Exactly solvable pieces for the spin-1/2 Heisenberg model on a bond-depleted body-centred cubic lattice, J = (1/3, 1)

Spins 1/2 sit on an infinite body-centred cubic lattice with 1/3 of its bonds removed. Its 3D cell has six sites (A1 to A4, B1, B2), and A2(1,0,0) is A2 shifted by (1,0,0) cells. Each cell's 16 bonds form two symmetry classes:
class 1, J₁ = 1/3: A1–A2, A1–A2(1,0,0), A1–A2(0,−1,0), A1–A2(1,−1,0), A3–A4, A3–A4(−1,0,0), A3–A4(0,−1,0), A3–A4(−1,−1,0) (making sheets)
class 2, J₂ = 1: A1–B1, A1–B1(1,1,0), A2–B2, A2–B2(−1,1,0), A3–B1, A3–B1(−1,−1,0), A4–B2(−1,0,1), A4–B2(0,−1,1) (making one-dimensional strands)
H = Σ J Sᵢ·Sⱼ counts each bond once, with ħ = 1. Bound the ground-state energy per site, e.

Decimal bounds are rounded outwards (lower ones down, upper ones up). Gaps and percentages come from the printed numbers.

Let cₖ be the mean of ⟨S·S⟩ over class k. The classes have 4/3 and 4/3 bonds per site, so e = (4/9)c₁ + (4/3)c₂. An operator inequality on a small piece, averaged over its symmetry copies, constrains c₁ and c₂ in any state. Minimizing e under such constraints gives a lower bound. A piece's sites are numbered as listed, and a sum of spins shares its letter with its quantum number.

Single bonds allow −3/4 ≤ c₁, c₂ ≤ 1/4, so e ≥ −4/3, with the optimum c = (−3/4, −3/4).

Stars.
(a) On the four-arm star {B1, A1, A3, A1(−1,−1,0), A3(1,1,0)}, K = S₂+S₃+S₄+S₅ and T = S₁+K give S₁·K = (1/2)T(T+1) − (1/2)K(K+1) − 3/8, with minimum −3/2 at (K, T) = (2, 3/2) (next −1 at (1, 1/2), then 0 at (0, 1/2)). Its four bonds of class 2 give 4c₂ ≥ −3/2, which the last optimum's −3 violates.
(b) On the six-arm star {A1, A2, B1, A2(1,0,0), A2(0,−1,0), A2(1,−1,0), B1(1,1,0)}, K = S₂+…+S₇ and T = S₁+K give S₁·K = (1/2)T(T+1) − (1/2)K(K+1) − 3/8, with minimum −2 at (K, T) = (3, 5/2) (next −3/2 at (2, 3/2), then −1 at (1, 1/2)). Its bonds 1–2, 1–4, 1–5, 1–6 (class 1) and 1–3, 1–7 (class 2) give 4c₁ + 2c₂ ≥ −2, which the last optimum's −9/2 violates.
By (a) and (b), e = (5/18)(4c₂) + (1/9)(4c₁ + 2c₂) ≥ −5/12 − 2/9 = −23/36, now at c = (−5/16, −3/8).

Complete multipartite pieces.
(c) On the square {A1, B2, A2, A2(1,−1,0)} (opposite corners first), K = S₁+S₂, L = S₃+S₄ and T = K+L give K·L = (1/2)T(T+1) − (1/2)L(L+1) − (1/2)K(K+1), with minimum −2 at (K, L, T) = (1, 1, 0) (next −1 at (1, 1, 1)). Its bonds 1–3, 1–4 (class 1) and 2–3, 2–4 (class 2) give 2c₁ + 2c₂ ≥ −2, which the last optimum's −11/8 satisfies.
They gain nothing, as c = (−5/16, −3/8) still satisfies all 3 inequalities kept for these pieces. The others are 4c₁ ≥ −2, from equal weights on the square {A1, A1(1,0,0), A2(1,0,0), A2(1,−1,0)} (opposite corners first); and 4c₂ ≥ −2, from equal weights on the square {A1, A3(1,1,0), B1, B1(1,1,0)} (opposite corners first).

Trial states give upper bounds.
Put A2, A4 and B1 down and A1, A3 and B2 up in every cell. Then 8 of 8 and 8 of 8 bonds are antiparallel, so c = (−1/4, −1/4) and e ≤ −4/9 < −0.4444.
On each antiparallel bond of class 2, with i up and j down, now apply exp(−2iθ SˣᵢSʸⱼ), and write s = sin θ, u = cos θ. These gates commute, and a partner of spin S shortens a site's mean spin by u^(2S). Summing 2S over a site's partners gives m = 2 (A1, A2, A3, A4) and 4 (B1, B2). With g = uᵐ⁻¹, a gated bond's ⟨S·S⟩ is multiplied by gᵢgⱼ + s(gᵢ + gⱼ), and any other's by u^(2S) for each partner that its ends don't share:
  c₁ = −(1/4)u⁴
  c₂ = −(1/4)u⁴ − (1/4)su − (1/4)su³
At s = 0.3, c ≈ (−0.2070, −0.3437) and e ≤ −0.5502.

Each row keeps the pieces above it, except in the last column. Gaps run from the exact fractions above to the −0.5502 of the gated state, relative to its magnitude.
pieces added | inequalities kept for these pieces (the strongest for each left side) | e ≥ | gap | e ≥ from these and single bonds
single bonds | 4 | −1.3334 | 142% | −1.3334
stars | 6 | −0.6389 | 16% | −0.6389
complete multipartite pieces | 3 | −0.6389 | 16% | −0.8889
The last column also rests on:
  for complete multipartite pieces, e = (2/9)(2c₁ + 2c₂) + (2/9)(4c₂) ≥ −4/9 − 4/9 = −8/9
Of the inequalities kept in all rows together, four aren't printed above, as no bound in the table needs them.

So −0.6389 ≤ e ≤ −0.5502. The gated state leaves slack 0.1252 in (a) and 0.4846 in (b). Multiplied by 5/18 and 1/9, that is 39% and 61% of the gap of 0.0887. With e ≤ −0.5502, single bonds and the lettered inequalities force −0.353 ≤ c₁ ≤ −0.112; −0.375 ≤ c₂ ≤ −0.295. Separable pairs have c₂ ≥ −1/4, so there are entangled bonds in class 2.